Temple and Schur bounds for Mn₃ as a triangle

Site 1 is Mn³⁺ (s = 2); sites 2, 3 are Mn⁴⁺ (s = 3/2). H = Σ J Sᵢ·Sⱼ over 3 bonds (model values, cm⁻¹):
J = 34 on 1–3
J = 30 on 1–2
J = 20 on 2–3
Bound E(S), the lowest energy of total spin S, and find the ground state's spin.

Bounds are rounded outwards (lower ones down, upper ones up), and the terms of Schur's sum are rounded up. Errors and differences come from the printed numbers.

With S(…) summing spins, H is H₀ = 20 S₂·S₃ + 30 S₁·S(2,3) plus V = 4 S₁·S₃. If S(2,3) has spin a, H₀ has Kambe's levels ε = −5 a(a+1) + 15 S(S+1) − 165. Also 4 S₁·S₃ ≥ −4×(3/2)×(2 + 1) = −18.

By Weyl, a sector's nth level is at least its nth ε − 18; ρ is this bound for n = 2. Its first Kambe state has ⟨H⟩ = η ≥ E, where each bond of V adds J × projection factors × the dot product of the groups it joins. V's squared elements w to other states follow from 6j symbols, and only nonzero ones are listed. Temple gives E ≥ η − Σw/(ρ − η) if η < ρ. The Schur complement gives E ≥ L if L < ρ and Σ w/(ε − 18 − L) ≤ η − L.

S = 1, 3 multiplets: a = 3 at ε = −195, 2 at −165, 1 at −145.
  η = −195 + 4×(1/2)×(−8) = −211, and ρ = −183.
  To a = 2 at −165: w = 4²×7/10 = 11.2
  Temple: E ≥ −211 − 11.2/28 ≥ −211.400.
  Schur: L = −211.395 works, as 11.2/28.395 ≤ 0.3945 ≤ 0.395.

S = 0, 1 multiplet: a = 2 at ε = −195.
  η = −195 + 4×(1/2)×(−6) = −207, which is E.

Diagonalization certifies −211.3126 ≤ E(1) ≤ −211.3125. Errors from that upper end, relative to η − E ≈ −211 + 211.3125 = 0.3125, with Schur and Ritz keeping the lowest Kambe states exactly:
  Weyl: ≥ −213 (540%)
  Temple: ≥ −211.400 (28%)
  1 state: ≥ −211.395 (26%), ≤ −211 (100%)
  2 states: ≥ −211.3136 (0.35%), ≤ −211.3084 (1.3%)
Second-order perturbation theory, −211 − 11.2/30 ≈ −211.373, is too low by 19% of η − E.

For other spins Weyl gives E(2) ≥ −153 from a = 3, E(3) ≥ −63 from a = 3, E(4) ≥ 57 from a = 3, and no less for the rest. So S = 1 is lowest, by between −207 + 211.3125 = 4.3125 and −207 + 211.3126 = 4.3126 cm⁻¹.